A Schur complement for a lattice exciton on an open chain of three sites

The bonds ⟨ij⟩ are 1–2, 2–3. An electron hops with amplitude −t and a hole with −t′. They have energy U on the same site and V on bonded sites. Enclose the lowest eigenvalue E₀ for
  (a) t = 1; t′ = 4; U = −6; V = −2
  (b) t = 3; t′ = 2; U = −3; V = −1

Bounds, including intermediate ones, are rounded outwards (lower ones down, upper ones up). Percentages come from the rounded numbers as printed.

(a) Let ψ depend on the particles' sites, in the order named. No off-diagonal element is positive, so by Perron–Frobenius some ground state is nonnegative and has every symmetry. Up to the site permutation (1 3), the amplitudes (with their weights) are ψ₁ on [1,1] (2), ψ₂ on [1,2] (2), ψ₃ on [1,3] (2), ψ₄ on [2,1] (2), ψ₅ on [2,2] (1). The weight w counts the configurations that share an amplitude. H is symmetric for the squared norm Σ wψ², and ⟨H⟩ = Σ wψ(Hψ)/Σ wψ². On the amplitudes, H acts as
  (Hψ)₁ = −6ψ₁ − 4ψ₂ − ψ₄
  (Hψ)₂ = −4ψ₁ − 2ψ₂ − 4ψ₃ − ψ₅
  (Hψ)₃ = −4ψ₂ − ψ₄
  (Hψ)₄ = −ψ₁ − ψ₃ − 2ψ₄ − 4ψ₅
  (Hψ)₅ = −2ψ₂ − 8ψ₄ − 6ψ₅

Single out ψ₁, which has the lowest diagonal entry. Call its index a, and write Hₐₖ for the coefficient of ψₖ in (Hψ)ₐ. The block Q of the other amplitudes has no positive off-diagonal element. So for any positive vector u, it exceeds the diagonal matrix of the ratios dₖ = (Qu)ₖ/uₖ by a sum of squares. Eliminating those amplitudes then proves H ≥ E, if E is below every dₖ and Σₖ HₐₖHₖₐ/(dₖ − E) ≤ Hₐₐ − E. With u = (4, 2, 5, 10) the ratios are −13/2, −21/2, −52/5, −54/5, and E = −11.06 passes:
  16/(−13/2 + 11.06) + 1/(−52/5 + 11.06) ≤ 5.0240 ≤ −6 + 11.06 = 5.06.

With u = (12, 6, 16, 31) the ratios are −79/12, −32/3, −81/8, −338/31, and E = −10.93 passes:
  16/(−79/12 + 10.93) + 1/(−81/8 + 10.93) ≤ 4.9233 ≤ −6 + 10.93 = 4.93.

For an upper bound, ψ = (9, 8, 4, 11, 21) has Hψ = (−97, −89, −43, −119, −230) and ⟨H⟩ = (−1746 − 1424 − 344 − 2618 − 4830)/(162 + 128 + 32 + 242 + 441) = −3654/335 ≤ −10.9074. Ignoring the degeneracy H₁₁ = H₅₅, second-order perturbation theory, Hₐₐ − Σₖ HₐₖHₖₐ/(Hₖₖ − Hₐₐ), gives −6 − 4 − 1/4 = −10.25, provably too high.

Hence −10.93 ≤ E₀ ≤ −10.9074, a gap of 0.46% of the trial energy's depth below the best unsymmetrized configuration (at −6). Numerically (uncertified) E₀ ≈ −10.9085, so the lower bound has 95% of the slack.

(b) Now
  (Hψ)₁ = −3ψ₁ − 2ψ₂ − 3ψ₄
  (Hψ)₂ = −2ψ₁ − ψ₂ − 2ψ₃ − 3ψ₅
  (Hψ)₃ = −2ψ₂ − 3ψ₄
  (Hψ)₄ = −3ψ₁ − 3ψ₃ − ψ₄ − 2ψ₅
  (Hψ)₅ = −6ψ₂ − 4ψ₄ − 3ψ₅

Single out ψ₁. With u = (23, 13, 22, 39) the ratios are −166/23, −112/13, −139/22, −343/39, and E = −8.9 passes:
  4/(−166/23 + 8.9) + 9/(−139/22 + 8.9) ≤ 5.8632 ≤ −3 + 8.9 = 5.9.

For an upper bound, ψ = (6, 7, 4, 7, 12) has Hψ = (−53, −63, −35, −61, −106) and ⟨H⟩ = (−636 − 882 − 280 − 854 − 1272)/(72 + 98 + 32 + 98 + 144) = −327/37 ≤ −8.8378. Ignoring the degeneracy H₁₁ = H₅₅, second-order perturbation theory gives −3 − 2 − 9/2 = −9.5, provably too low.

Hence −8.9 ≤ E₀ ≤ −8.8378, a gap of 1.1% of the trial energy's depth below the best unsymmetrized configuration (at −3). Numerically E₀ ≈ −8.8391, so the lower bound has 98% of the slack.